Certifying the spin gap of a seven-site cluster with 12 bonds in the Hubbard model

The seven sites have one orbital each, and the 12 bonds are 1–2–…–7, 1–6, 1–7, 2–5, 3–6, 4–7 and 5–7. The Hamiltonian is H = −t Σ hᵢⱼ + U Σ nᵢ↑nᵢ↓, where hᵢⱼ = Σσ (c†ᵢσ cⱼσ + h.c.) hops along a bond. Here t = 1 and U = 4, so energies are in units of t.

For five electrons in this finite lattice model, E(S) is the lowest energy with total spin S. Which spin lies lowest, and by how much?

Bounds are rounded outwards (lower ones down, upper ones up). Gaps and percentages come from the rounded numbers.

The one-electron levels are −3.503, −0.732, −0.702, 0, 0.468, 1.737 and 2.732, so five free electrons leave an open shell, with one in the orbital at −0.702. Site by site, the frontier orbital is (0.05, −0.59, −0.59, 0.05, 0.13, 0.13, 0.51) at −0.702.

S | multiplets | free electrons | E(S) ≤ (numerical eigenvector)
1/2 | 490 | −9.17 | −6.979
3/2 | 224 | −8.44 | −6.867
5/2 | 21 | −4.47 | −4.468

The trial states suggest Δ = E(3/2) − E(1/2) ≈ 0.112, but a positive lower bound on Δ needs a lower bound on E(3/2) above −6.979. We minimize ⟨H⟩ over moments for which ⟨A†B⟩ is a positive semidefinite matrix, and verify the dual solution in interval arithmetic. The sector enters as ⟨A†Z⟩ = 0 for Z = Σnᵢ − 5 and the total Sᶻ − S and S⁺, which annihilate a multiplet's top state. Operators that lead to an impossible sector are set to annihilate the state. Moments are averaged over the symmetry (1↔4, 2↔3, 5↔6). Rung 0 draws A and B from 1, cᵢσ, nᵢ, nᵢ↑nᵢ↓, cᵢ↑cᵢ↓ and the spins Sᵢ, and each later rung adds a family, all together with adjoints, spin-rotated images and i ↔ j.

rung | added | moments | seconds | E(1/2) ≥ | E(3/2) ≥ | Δ ≥ | Δ ≤
0 | – | 159 and 159 | 0.09 | −9.171 | −8.441 | −1.462 | 2.304
1 | nᵢ↓cᵢ↑ on the 7 sites | 225 and 225 | 0.1 | −7.953 | −7.167 | −0.188 | 1.086
2 | Sᶻᵢcⱼ↑ + S⁻ᵢcⱼ↓ on the 12 bonds | 737 and 737 | 1.0 | −7.396 | −7.002 | −0.023 | 0.529
3 | Sᶻᵢcₖ↑ + S⁻ᵢcₖ↓ on the 9 pairs i, k two bonds apart | 1347 and 1347 | 5.0 | −7.227 | −6.940 | 0.039 | 0.360
4 | c†ᵢσ cⱼσ′ and cᵢσ cⱼσ′ on the 12 bonds | 1812 and 1812 | 9.7 | −7.212 | −6.914 | 0.065 | 0.345
5 | c†ⱼ↓cᵢ↑cᵢ↓ on the 12 bonds | 2638 and 2638 | 23 | −7.190 | −6.891 | 0.088 | 0.323
6 | nᵢcⱼ↑ on the 12 bonds | 3716 and 3716 | 48 | −7.163 | −6.880 | 0.099 | 0.296

Rung 3 is the first to prove Δ > 0, and the last bracket is 176% as wide as the expected gap. For the other spins, a certified diagonalization gives E(5/2) ≥ −4.469. So the ground state is a doublet, and these bounds put every other spin at least 0.099 higher. Here the sectors are small enough for verified Cholesky factorizations of H − E. With the numerical eigenvectors they give −6.9792 ≤ E(1/2) ≤ −6.9791 and −6.8677 ≤ E(3/2) ≤ −6.8676, so 0.1114 ≤ Δ ≤ 0.1116. The differences of each rung's two lower bounds, 0.786, 0.394, 0.287, 0.298, 0.299 and 0.283 from rung 1 on, are only estimates. At rung 4, a rotation-invariant mixture with only ⟨S²⟩ ≥ 15/4 has 779 moments and gives E(3/2) ≥ −7.073, a loss of 0.159. Keeping Sᶻ = 3/2 but dropping the condition on S⁺ gives −6.914, with no loss at these digits.

Some uncertified moments at rung 6, beside the symmetry-averaged trial states', are:

moment | S = 1/2, optimum | S = 1/2, trial | S = 3/2, optimum | S = 3/2, trial
⟨Sᶻ₁⟩ | 0.097 | 0.211 | 0.205 | 0.205
⟨Sᶻ₂⟩ | 0.108 | 0.003 | 0.366 | 0.368
⟨Sᶻ₅⟩ | 0.025 | 0.047 | 0.138 | 0.136
⟨Sᶻ₇⟩ | 0.040 | −0.021 | 0.083 | 0.081
⟨h₁₂⟩ | 0.639 | 0.498 | 0.533 | 0.531
⟨h₁₆⟩ | 0.907 | 0.935 | 0.868 | 0.877
⟨h₁₇⟩ | 0.614 | 0.615 | 0.686 | 0.687
⟨h₂₃⟩ | 0.814 | 1.042 | 0.373 | 0.369
⟨h₂₅⟩ | 0.350 | 0.240 | 0.656 | 0.657
⟨h₅₆⟩ | 0.583 | 0.670 | 0.262 | 0.257
⟨h₅₇⟩ | 0.906 | 0.968 | 0.885 | 0.892
electrons per orbital at −0.732 | 1.238 | 1.017 | 0.996 | 0.995
electrons per orbital at −0.702 | 1.255 | 1.526 | 1.009 | 1.010
electrons per orbital at 0.000 | 0.421 | 0.387 | 0.982 | 0.987
electrons per orbital at 0.468 | 0.112 | 0.055 | 0.067 | 0.054
electrons per orbital at 1.737 | 0.043 | 0.046 | 0.032 | 0.033

For other values of U the first rungs give these lower bounds on Δ.

U | E(1/2) ≤ | E(3/2) ≤ | difference | rung 1 | rung 2 | rung 3 | rung 4
−8 | −20.769 | −14.633 | 6.136 | 5.644 | 5.789 | 5.884 | 5.924
−2 | −11.312 | −9.683 | 1.629 | 1.539 | 1.575 | 1.597 | 1.611
1 | −8.380 | −7.935 | 0.445 | 0.417 | 0.431 | 0.438 | 0.442
2 | −7.776 | −7.509 | 0.267 | 0.166 | 0.219 | 0.242 | 0.254
8 | −6.123 | −6.142 | −0.019 | −0.643 | −0.286 | −0.177 | −0.134
16 | −5.430 | −5.568 | −0.138 | −1.039 | −0.524 | −0.380 | −0.332